The lowest energy per electron in the attractive Hubbard model on the Lieb lattice

Spin-½ electrons move on an infinite two-dimensional lattice with sites A, B and C in each cell. Each cell's bonds, with the far end's cell offset in brackets, are A–B, A–C, B–A(1,0), C–A(0,1). Coordination numbers are 4 for A, and 2 for B and C.

  H = −Σ_bonds t T_ij + Σ_sites U d_i,

with T_ij = Σ_σ (c†_iσ c_jσ + h.c.), n_i = n_i↑ + n_i↓ and d_i = n_i↑ n_i↓. Here t = 1 and U = −4. What is the least x = x_c for which H + xN ≥ 0 at every electron number N? Then −x_c is the infimum of the energy per electron.

Bounds are rounded outwards (lower ones down, upper ones up), and Lanczos's values of Δ up; a tiny safety margin can shift even round values. Percentages come from the printed bounds.

A lower bound on x_c. A pair of energy Δ shows that x_c ≥ −Δ/2. At wave vector k the one-electron levels solve ε³ − (4 + 2 cos k₁ + 2 cos k₂)ε = 0. Apply 2 c†_A↑ c†_A↓ + c†_B↑ c†_B↓ + c†_C↑ c†_C↓, summed over the cells R with phase exp(ik·R) at k = (0, 0), to the empty lattice. Lanczos's recursion from this state has the diagonal elements −4, 0, 0, 0, 0 and squared couplings 12, 8, 6, 38/3. Two vectors give Δ = −2 − √(4 + 12) ≤ −6.0000, and further ones −6.3548, −6.4191 and −6.4537.
A larger basis has every configuration, up to translation, that H reaches in a few steps from a pair within one site. With 131 of them, the lowest Δ is about −6.462 at k = (0, 0), −6.338 at (0, π/2), −6.186 at (0, π), −6.340 at (π/3, π/3), −6.014 at (2π/3, 2π/3), −6.010 at (π, π/2) and −5.735 at (π, π). At k = (0, 0) the proved bounds are:
steps | configurations | x_c is at least
1 | 11 | 3.0000
2 | 27 | 3.1774
3 | 51 | 3.2114
4 | 91 | 3.2270
6 | 191 | 3.2323
9 | 399 | 3.2330
Going on to 707 configurations adds nothing at this precision.
One electron at k = (0, 0) has energy at most −2.8284, so x_c ≥ 2.8284, which is no better.

An upper bound. Spread the terms of one cell of H + xN over equivalent places in a cluster operator h. The whole is then a positive sum of symmetric copies of h, so if the empty state is lowest in each, it is an exact ground state. The table has the least x for which this was proved, with each type of term's total shared equally and with the shares optimized. The equivalent sites are B ~ C. Sites are named by position, so B10 is site B of cell (1,0).
row | sites | bonds | equal weights | optimized | excess over 3.233 | seconds
(a) | A00 B00 | 1 | 4.001 | 4.001 | 24% | <0.1
(b) | A00 B00 C00 | 2 | 3.821 | 3.821 | 18% | <0.1
(c) | A00 B00 A10 | 2 | 3.696 | 3.696 | 14% | <0.1
(d) | B01 C10 A11 B11 | 3 | 3.696 | 3.696 | 14% | <0.1
(e) | A00 B00 C00 A01 | 3 | 3.924 | 3.604 | 11% | 0.1
(f) | B01 C10 A11 B11 C11 | 4 | 3.604 | 3.604 | 11% | <0.1
(g) | A01 B01 C10 A11 B11 C11 | 5 | 4.118 | 3.478 | 7.6% | 0.3
(h) | B00 B01 A10 B10 C10 A11 B11 | 6 | 3.706 | 3.478 | 7.6% | 0.9
(i) | A01 B01 A10 C10 A11 B11 C11 | 6 | 4.290 | 3.423 | 5.9% | 1
(j) | A00 B00 C00 A01 B01 A10 C10 A11 | 8 | 3.476 | 3.476 | 7.5% | 4

Row (a), with sites numbered from 1 as listed, has bonds 12. At x = 4.01, take
  h = −4 T_12 − 4 d_1 − 8 d_2 + 4.01 n_1 + 8.02 n_2.
With 1, 2, … electrons the lowest levels are all positive: about 1.54, 0.03, 8.05, 12.06. So x_c ≤ 4.01. The table's 4.001 has a separate certificate, not shown, with less rounded coefficients.

Row (b) has bonds 12 13. At x = 3.83, take
  h = −4(T_12 + T_13)/2 − 4 d_1 − 8(d_2 + d_3)/2 + 3.83 n_1 + 7.66(n_2 + n_3)/2.
The levels are all positive: about 1.00, 0.02, 2.93, 3.68, 8.32, 10.98. So x_c ≤ 3.83. The table's 3.821 has a separate certificate.

Row (e) has bonds 12 13 34. At x = 3.61, take
  h = −0.974 T_12 − 2 T_13 − 1.026 T_34 − 4.323 d_1 + 0.323 d_4 − 1.239 d_2 − 6.761 d_3 + 3.357 n_1 + 0.253 n_4 + 1.407 n_2 + 5.813 n_3.
The levels are all positive: about 0.009, 0.008, 0.28, 0.67, 2.28, 3.06, 7.88, 9.66. So x_c ≤ 3.61. The table's 3.604 has a separate certificate.

Row (g) has bonds 12 24 34 45 46. At x = 3.48, take
  h = −0.63 T_12 − 1.354 T_24 − 2.016(T_34 + T_45 + T_46)/3 + 0.207 d_1 − 4.207 d_4 − 4.718 d_2 − 3.282(d_3 + d_5 + d_6)/3 + 0.136 n_1 + 3.344 n_4 + 3.849 n_2 + 3.111(n_3 + n_5 + n_6)/3.
The levels are all positive: about 0.001, 0.003, 0.12, 0.34, 1.04, 1.25, 1.96, 2.16, 3.71, 4.39, 7.62, 8.88. So x_c ≤ 3.48. The table's 3.478 has a separate certificate.

Row (i) is best, and equal weights reach only 3.476. Result: 3.233 ≤ x_c ≤ 3.423. So no larger complex can lie more than 0.19 per electron below the best of the trial states. The upper bound comes from row (i), by a separate certificate that is not shown.